Lower bounds from smaller clusters, for t μ⁺ π⁻ π⁻

Four point charges move in continuous three-dimensional space, with H = Σ pᵢ²/2mᵢ + Σᵢ<ⱼ qᵢqⱼ/rᵢⱼ and ħ = 1. Particles 1 to 4 are t, π⁻, π⁻, μ⁺, with charges +1, −1, −1, +1 and masses 26.58, 1.321, 1.321, 1 in muon masses, so that energies are in muonic hartree. Only Coulomb forces act, and nothing decays. E is the bottom of the spectrum, at zero total momentum, with identical particles symmetric in space. Labels such as 12 name groups of particles. Bound E by splitting H.

Bounds are rounded outwards (lower ones down, upper ones up), with each ν in the sums over pairs rounded down. Gaps, and percentages of them, come from the printed numbers.

If H is split into pieces, E is at least the sum of their ground energies. An attraction −g/r with kinetic energy νk²/2, where the momentum k is conjugate to the separation, has the ground energy −g²/(2ν). An isolated pair has ν = 1/mᵢ + 1/mⱼ:
attracting pairs | g | ν | energy alone
12, 13 | 1 | 1/26.58 + 1/1.321 | −0.6292
24, 34 | 1 | 1/1.321 + 1 | −0.2846

Drop the repulsions (14, 23) and divide each particle's kinetic energy equally among its attractions. Rounded down, the pairs get ν₁₂ = ν₁₃ = 0.3973; ν₂₄ = ν₃₄ = 0.8785, so E ≥ −½[2 × 1/0.3973 + 2 × 1/0.8785] ≥ −3.6553. Better, particle 1 gives 0.5 to 12 and 0.5 to 13; 2 gives 0.82 to 12 and 0.18 to 24; 3 gives 0.82 to 13 and 0.18 to 34; 4 gives 0.5 to 24 and 0.5 to 34. Then ν₁₂ = ν₁₃ = 0.6395; ν₂₄ = ν₃₄ = 0.6362, and E ≥ −½[2 × 1/0.6395 + 2 × 1/0.6362] ≥ −3.1356.

At zero total momentum p₁ can be eliminated, and any combination Σcₙpₙ with cⱼ − cᵢ = 1 (and c₁ = 0) is conjugate to the separation of i and j. A semidefinite program picks
k₁₂ = p₂ + 0.07p₃ + 0.27p₄, ν₁₂ = 0.675
k₁₃ = 0.07p₂ + p₃ + 0.27p₄, ν₁₃ = 0.675
k₂₄ = −0.32p₂ + 0.09p₃ + 0.68p₄, ν₂₄ = 1.014
k₃₄ = 0.09p₂ − 0.32p₃ + 0.68p₄, ν₃₄ = 1.014
To three decimals, Σνk² is 0.79p₂² + 0.79p₃² + 1.036p₄² + 0.072p₂·p₃ + 0.073p₂·p₄ + 0.073p₃·p₄, and twice the kinetic energy is 0.795p₂² + 0.795p₃² + 1.038p₄² + 0.075p₂·p₃ + 0.075p₂·p₄ + 0.075p₃·p₄. Unrounded, the latter minus the former is positive semidefinite. So E ≥ −½[2 × 1/0.675 + 2 × 1/1.014] ≥ −2.4677.

A triple can also keep part of a repulsion. Each takes a positive part of the kinetic form, which fixes its three ν (rounded here, with their shares of the isolated values; the rest of each is spent in triples that lack that pair). Its energy is at least inf (hφ)/φ for its Hamiltonian h and any φ > 0 (Barta). Here log φ is a polynomial of 255 terms in compactified distances, and Bernstein expansions verify the infimum. With optimized shares:
123: potential −0.64/r₁₂ − 0.64/r₁₃ + 0.69/r₂₃, with ν₁₂ = 0.4458 (56%), ν₁₃ = 0.4458 (56%), ν₂₃ = 0.6411 (42%). Its pair 12 alone would have −0.4594, and the triple is above −0.46542.
124 (and likewise 134): potential −0.36/r₁₂ − 0.61/r₂₄ + 0.5/r₁₄, with ν₁₂ = 0.3355 (42%), ν₂₄ = 0.7945 (45%), ν₁₄ = 0.1423 (14%). Its pair 24 alone would have −0.2342, and the triple is above −0.23596.
234: potential −0.39/r₂₄ − 0.39/r₃₄ + 0.31/r₂₃, with ν₂₄ = 0.6898 (39%), ν₃₄ = 0.6898 (39%), ν₂₃ = 0.0157 (1.0%). Its pair 24 alone would have −0.1102, and the triple is above −0.15197.
So E ≥ −0.46542 − 2 × 0.23596 − 0.15197 ≥ −1.0894.

Alternatively, keep all six forces. At each distance R of its nuclei, a hydrogen molecule's electrons lie above the clamped curve W(R), which includes 1/R and is bounded below separately. Let −ε(s) be the resulting lower bound on the nuclear motion sk²/2 + W, so that ε(0) = 1.1746. Let 2 and 3 play the molecule's electrons, with an inverse mass of at least a = 0.757, and keep only the relative motion of 1 and 4, whose inverse masses, rounded down, add up to ν = 1.03762. Scaling gives s = ν/a ≥ 1.3, and E ≥ −ε/a = −1.0118/0.757 ≥ −1.3366. Better, give a share θ of the whole potential to this molecule, with a = 0.7562, and the rest to a second, of opposite charges, in which 1 and 4 play the electrons, with inverse mass b = 0.03762. What is left lets the nuclei vibrate with s = (1.03762 − 2b)/a ≥ 1.2 and (1.514 − 2a)/b ≥ 0.042. So E ≥ −1.0118θ²/a − 1.1168(1 − θ)²/b, whose maximum, near θ = 0.957, is at least −1.2804. The value ε = 1.0118 isn't set by the well, but is all that is proved about W beyond R = 170.

From above, 200 correlated Gaussians give E ≤ −0.9565, in ball arithmetic. Relative to that energy:
pieces | E ≥ | gap | seconds
pairs, equal shares | −3.6553 | 282% | –
pairs, tuned shares | −3.1356 | 228% | –
pairs, mixed momenta | −2.4677 | 158% | 0.03
triples | −1.0894 | 14% | 85
one hydrogen molecule | −1.3366 | 40% | –
two hydrogen molecules | −1.2804 | 34% | –
Thus −1.0894 ≤ E ≤ −0.9565, from the row for triples. Triples close 91% of the gap that pairs leave.

The rest is uncertified. The triples' own trial energies add up to −1.0801, so up to about 7.0% of their gap comes from bounding them, and the rest from the splitting. With the repulsions dropped, the best triples would give about −2.39. In the Gaussian state the repulsion is 0.399 (14) and 0.448 (23), or 56% of the pairs' gap of 1.5112. Each triple's mean in that state exceeds its bound. The last column is the loss, relative to |E|, of the best splitting without that triple and its copies.
triple | mean | excess, over all copies | loss without it
123 | −0.43401 | 0.03141 | 32%
124 (×2) | −0.20534 | 0.06124 | 57%
234 | −0.11190 | 0.04007 | 13%

The relaxations' optimal ⟨1/r⟩, beside the Gaussian state's:
pairs | coupling | pairs' optimum | triples' optimum | Gaussians
12, 13 | −1 | 1.48 | 0.89 | 0.902
14 | +1 | dropped | 0.34 | 0.399
23 | +1 | dropped | 0.33 | 0.448
24, 34 | −1 | 0.986 | 0.52 | 0.478